H₂⁺ at a bond length of 20 in a spheroidal cavity, lowest πu state: a moment bootstrap for the energy, and which identities to add

An electron moves around two fixed nuclei on the z axis: A, of charge 1, at z = −10, and B, of charge 1, at z = 10. Its distances are a from A and b from B. A hard wall confines it to a + b ≤ 60. E is the lowest level with angular momentum 1 about the z axis. In atomic units, without the constant Coulomb energy between A and B,
  H = −∇²/2 + V, with V = −1/a − 1/b.
A large variational calculation gives E ≈ −0.175083 (computed). The task is to prove a lower bound without a basis set.

The configurations are |a − b| ≤ 20 ≤ a + b ≤ 60. Let c = (a² + b² − 400)/(2ab), the cosine of the angle between the directions to A and B. The lowest state is unique and has no nodes beyond those that its symmetry forces, so it is χ times a function of a and b that is symmetric in a and b, where χ = x + iy. As ∇²χ = 0, ∇²(χf) = χΔf, where Δf = ∇²f + 2∇χ·∇f/χ. Then
  |∇a|² = 1, |∇b|² = 1, ∇a·∇b = c, Δa = 4/a, Δb = 4/b.

Let ψ be the lowest state, ⟨X⟩ the mean of X with weight |ψ|², and g = ∇ ln(ψ/χ). For any function f, ⟨f(H − E)⟩ = 0, which after integrating by parts reads
  ⟨f|g|²/2 + f(V − E) − Δf/4⟩ = 0.
For any vector field Y, integrating by parts gives
  ⟨Y·g + div Y/2⟩ = 0,
where div includes the weight |χ|², so that div(h∇v) = ∇h·∇v + hΔv. Here Y and ∇f must stay bounded near the charges, have no jumps, and grow at most like a power, so that no boundary term is left. The bootstrap keeps a few of these identities, forgets that they come from a wave function, and allows any probability distribution of the configuration and of g that satisfies them. The bound is the lowest energy of any allowed distribution. An identity that this distribution already satisfies can't improve it alone. One that it violates may not either, if other distributions tie with it. To prove a bound, add the identities with multipliers, so that f and Y become sums. Completing the square in g gives
  ⟨f(V − E) − Δf/4 + div Y/2 − |Y|²/(2f)⟩ ≤ 0, provided that f ≥ 0.
So if the function in these brackets is nowhere negative with E₀ in place of E, then (E − E₀)⟨f⟩ ≥ 0, and E ≥ E₀. “Proved” means that this was verified rigorously for all configurations by Bernstein subdivision. Proved bounds are rounded down, and the gaps and their percentages come from the bounds and E as printed. Limits are for ε → 0⁺, and a vanishing probability can still add to a mean that is large there. The distributions are rounded, so they meet even the kept identities only to within about 3% of their terms.

Each round scans a list of 16 simple identities for single additions, taking each f with its matching Y. It also looks for groups, by adding all the identities up to some degree and, if they gain, dropping the least useful in turn. It sets aside additions that gain too little, are numerically doubtful, or would bring more than 6 new identities or 17 in all. Of the rest it keeps the one with the largest estimate of ln(old gap/new gap)/(n + 1), even if another has a better bound. Here n is the number of identities added, and the gap is to the computed E. Any other additions shown are picked afterwards, and only if their bounds are worse and don't nearly tie. The tests on the distributions also come afterwards, and play no part in the choice.

Start with (1) and (2):
  (1) f = 1: ⟨|g|²⟩/2 − ⟨1/a⟩ − ⟨1/b⟩ − E = 0.
  (2) Y = ∇a + ∇b: ⟨∇a·g⟩ + ⟨∇b·g⟩ + 2⟨1/a⟩ + 2⟨1/b⟩ = 0.
With f = 1 and Y = 0.5∇a + 0.5∇b, E ≥ −0.5 is proved, which leaves a gap of 0.32 to the computed E.
The allowed distribution with the lowest energy is about this one (computed), which no wave function has:
  probability 1 at a = 40, b = 20 (at the wall, on the axis, on the side of B), with g = −0.5∇a − 0.5∇b
  probability 0.93ε at a = 20 + ε, b = ε (at B), with g = −0.5∇a − 0.5∇b

Round 1. Some of the candidate identities, tested on this distribution with E = −0.5:
  (3) Y = a∇a + b∇b: ⟨a∇a·g⟩ + ⟨b∇b·g⟩ + 5 = 0.
    Here the left side is −40.0 − 20.0 + 5.0 ≈ −55.0.
  (4) Y = a∇b + b∇a: ⟨b∇a·g⟩ + ⟨a∇b·g⟩ + 2⟨a/b⟩ + 2⟨b/a⟩ + ⟨c⟩ = 0.
    Here the left side is −20.0 − 40.0 + 41.2 + 1.0 + 1.0 ≈ −16.8.
Adding identities to those kept so far would give (computed):
  (3): E ≥ −0.20
  (4): no gain (meaning under about 1% of what is left to gain)
Keep (3). With f = 1 and Y = (0.58 − 0.026a)∇a + (0.58 − 0.026b)∇b, E ≥ −0.203 is proved, which leaves a gap of 0.028.
The allowed distribution with the lowest energy is about this one (computed), which no wave function has:
  probability 0.97 at a = 20.9, b = 3.5 (on the side of B), with g = −0.037∇a − 0.489∇b
  probability 0.03 at a = 40, b = 20 (at the wall, on the axis, on the side of B), with g = 0.46∇a − 0.06∇b

Round 2. Some of the candidate identities, tested on this distribution with E = −0.203:
  (5) f = a³ + b³: ⟨(a³ + b³)|g|²⟩/2 − 9⟨a⟩/2 − 9⟨b⟩/2 − ⟨a³/b⟩ − ⟨a²⟩ − ⟨b³/a⟩ − ⟨b²⟩ − E⟨a³ + b³⟩ = 0.
    Here the left side is 1300 − 100 − 20 − 2630 − 470 − 8 − 20 + 2240 ≈ 290.
  (6) Y = a³∇b + b³∇a: ⟨b³∇a·g⟩ + ⟨a³∇b·g⟩ + 2⟨a³/b⟩ + 2⟨b³/a⟩ + 3⟨a²c⟩/2 + 3⟨b²c⟩/2 = 0.
    Here the left side is 90 − 3670 + 5250 + 20 + 290 + 20 ≈ 2000.
  (7) Y = a³∇a + b³∇b: ⟨a³∇a·g⟩ + ⟨b³∇b·g⟩ + 7⟨a²⟩/2 + 7⟨b²⟩/2 = 0.
    Here the left side is −1010 + 80 + 1650 + 80 ≈ 800.
  (8) Y = ab∇a + ab∇b: ⟨ab∇a·g⟩ + ⟨ab∇b·g⟩ + ⟨a(5 + c)⟩/2 + ⟨b(5 + c)⟩/2 = 0.
    Here the left side is −4.7 − 26.0 + 57.7 + 10.9 ≈ 37.9.
  (4) as above.
    Here the left side is −0.4 − 9.7 + 11.7 + 0.4 + 0.4 ≈ 2.4.
Adding identities to those kept so far would give (computed):
  (5), (6) and (7): E ≥ −0.1788
  (8): E ≥ −0.1929
  (4): E ≥ −0.1856
Keep (5), (6) and (7). Leaving one of them out would give, for example (computed):
  (5) and (7) alone: E ≥ −0.1990
  (5) and (6) alone: E ≥ −0.1808
With f = 1 + 0.000805a³ + 0.000805b³ and Y = (0.28 + 0.0003a + 0.00005a³ + 0.00043b³)∇a + (0.28 + 0.0003b + 0.00043a³ + 0.00005b³)∇b, E ≥ −0.1789 is proved, which leaves a gap of 0.0038.
The allowed distribution with the lowest energy is left out, because once rounded it would make an addition that gains look useless.

Round 3. Some of the candidate identities:
  (9) f = a + b: ⟨(a + b)|g|²⟩/2 − ⟨1/a⟩ − ⟨1/b⟩ − 2 − ⟨a/b⟩ − ⟨b/a⟩ − E⟨a + b⟩ = 0.
  (10) f = a² + b²: ⟨(a² + b²)|g|²⟩/2 − 5 − ⟨a²/b⟩ − ⟨a⟩ − ⟨b²/a⟩ − ⟨b⟩ − E⟨a² + b²⟩ = 0.
  (11) Y = a²∇a + b²∇b: ⟨a²∇a·g⟩ + ⟨b²∇b·g⟩ + 3⟨a⟩ + 3⟨b⟩ = 0.
Adding identities to those kept so far would give (computed):
  (4): E ≥ −0.1785
  (11): E ≥ −0.1785
  (9), (10) and (11): E ≥ −0.1772
  (8): no gain
Keep (9), (10) and (11). Leaving one of them out would give, for example (computed):
  (9) and (10) alone: E ≥ −0.1779
  (9) and (11) alone: E ≥ −0.1777
With f = 1 − 0.059a − 0.059b + 0.0024a² + 0.0024b² + 0.0000055a³ + 0.0000055b³ and Y = (0.2234 − 0.02798a + 0.0013a² − 0.000018a³ + 0.00002b³)∇a + (0.2234 − 0.02798b + 0.0013b² + 0.00002a³ − 0.000018b³)∇b, E ≥ −0.1773 is proved, which leaves a gap of 0.0022.
One more round was tried, but did not end in a better proved bound.

With 9 identities, the gap is 0.68% of the first one.